Stability against breakup of charges (+3, +2, −2, −2) of masses (10, 10, 1.5, 1)

Four point charges move in continuous three-dimensional space, with H = Σ pᵢ²/2mᵢ + Σᵢ<ⱼ qᵢqⱼ/rᵢⱼ and ħ = 1. Particles 1 to 4 have charges +3, +2, −2, −2 and masses 10, 10, 1.5, 1. E is the bottom of the spectrum, at zero total momentum. Labels such as 13 name groups of particles. Is there a bound state, and by how much?

All bounds are rounded outwards (lower ones down, upper ones up), with T and the required −V rounded up. Percentages come from the printed numbers and, except the first trial function's, are rounded down.

By the HVZ theorem the continuum starts at the lowest breakup into two fragments. A trial energy proves binding only against lower bounds on those. A fragment with no attraction counts as 0, and a pair with attraction −g/r and ν = 1/mᵢ + 1/mⱼ has −g²/(2ν). Triples are bounded below by a verified local energy (Barta) or by their pairs. Upper bounds come from Gaussians or from their own breakups. Rounded outwards:
13: g = 6, ν = 23/30, energy [−23.479, −23.478]
14: g = 6, ν = 1.1, energy [−16.364, −16.363]
23: g = 4, ν = 23/30, energy [−10.435, −10.434]
24: g = 4, ν = 1.1, energy [−7.273, −7.272]
123: [−23.525, −23.478], not shown to be below its pair 13
124: [−16.397, −16.363], not shown to be below its pair 14
134: [−26.819, −26.687], at least 13% below its pair 13
234: [−10.452, −10.434], not shown to be below its pair 23

The breakups are:
fragments | their charges | energy
13 + 24 | +1, 0 | [−30.752, −30.750]
14 + 23 | +1, 0 | [−26.799, −26.797]
134 + 2 | −1, +2 | [−26.819, −26.687]
123 + 4 | +3, −2 | [−23.525, −23.478]
124 + 3 | +3, −2 | [−16.397, −16.363]
234 + 1 | −2, +3 | [−10.452, −10.434]
12 + 34 | +5, −4 | 0
The lowest is 13 + 24.

A first trial function is exp(−Σ aᵢⱼrᵢⱼ²), with a₁₃ = 17, a₁₄ = 0.057, a₂₃ = 0.052, a₂₄ = 3.7 and the rest zero. Its kinetic energy is (3/2)Σaν ≈ (3/2)(17 × 23/30 + 0.057 × 1.1 + 0.052 × 23/30 + 3.7 × 1.1) ≈ 25.8. Each ⟨1/r⟩ is √(8/(πΩ)), where Ω is the pair's resistance in a network of conductances aᵢⱼ: Ω₁₂ = 9.261, Ω₁₃ = 0.05873, Ω₁₄ = 9.249, Ω₂₃ = 9.264, Ω₂₄ = 0.2683, Ω₃₄ = 9.252. The potential energy is 6 × 0.5244 − 6 × 6.585 − 6 × 0.5247 − 4 × 0.5243 − 4 × 3.081 + 4 × 0.5246 ≈ −51.8. The total, about −26.0, is 15% short of −30.752.

Sums of such Gaussians, with every aᵢⱼ locally optimized as a random search adds terms, under a growing cap on their widths, give in ball arithmetic the upper bounds U. Margins are relative, and rounded down.
Gaussians | U | margin below −30.752 | seconds
1 | −26.0 | −15.5% | 0.09
3 | −29.7 | −3.43% | 0.2
8 | −30.6 | −0.495% | 1
20 | −30.745 | −0.0228% | 1.7
60 | −31.556 | 2.61% | 3.5
200 | −31.582 | 2.69% | 13

U first passes −30.752 with 60 Gaussians. The system is bound, by at least 0.830. A separate splitting of H into triples gives E ≥ −35.38, so the binding energy is at most 4.63.

In the last trial state (⟨1/r⟩ is rounded so as to raise the energy, and ⟨r⟩ is uncertified):
pairs | qᵢqⱼ | ⟨1/r⟩ | ⟨r⟩ | ⟨r⟩ of the pair alone
12 | +6 | 2.3170 | 0.515 | –
13 | −6 | 7.0219 | 0.223 | 0.192
14 | −6 | 3.4459 | 0.464 | 0.275
23 | −4 | 2.7794 | 0.509 | 0.288
24 | −4 | 3.3715 | 0.429 | 0.413
34 | +4 | 2.5863 | 0.527 | –
Its potential energy is thus V ≤ −63.163, and its kinetic energy is found to be T ≤ 32.747/m₁ + 9.2285/m₂ + 26.772/m₃ + 9.5373/m₄. For other masses the same state, best dilated, gives E ≤ −V²/(4T). That proves binding if it's below each breakup whose fragments don't have opposite charges, since a 1/r tail binds any that do. For example:
change | T | E ≤ | those breakups ≥ | verdict
m₁ × 0.8 | 32.402 | −30.78 | −30.01 (13 + 24) | bound
m₁ × 1.25 | 30.928 | −32.24 | −31.38 (13 + 24) | bound
m₂ × 0.8 | 31.814 | −31.35 | −30.59 (13 + 24) | bound
m₂ × 1.25 | 31.399 | −31.76 | −30.89 (13 + 24) | bound
m₃ × 0.8 | 36.045 | −27.67 | −26.56 (13 + 24) | bound
m₃ × 1.25 | 28.014 | −35.60 | −35.70 (13 + 24) | undecided
m₄ × 0.8 | 33.968 | −29.36 | −29.41 (13 + 24) | undecided
m₄ × 1.25 | 29.676 | −33.60 | −32.37 (13 + 24) | bound
At the original masses it's enough that −V ≥ 62.330 > √(4 × 31.583 × 30.752). The repulsions add up to at most 24.25 and can only raise thresholds, so they could all be 3.4% stronger.

Suppose that only one level of the trial state's symmetry lay below ρ = −30.752, which isn't proved. With the state's variance of 43.0 and ρ − U ≥ 0.830, Temple's inequality would give E ≥ −31.5821 − 43.0/0.830 ≥ −83.4, no better than −35.38. A further calculation, which weights the residual by the inverse kinetic energy (Lehmann and Goerisch), would give −31.6798. Without the hypothesis, this shows only that some level lies between that value and ρ.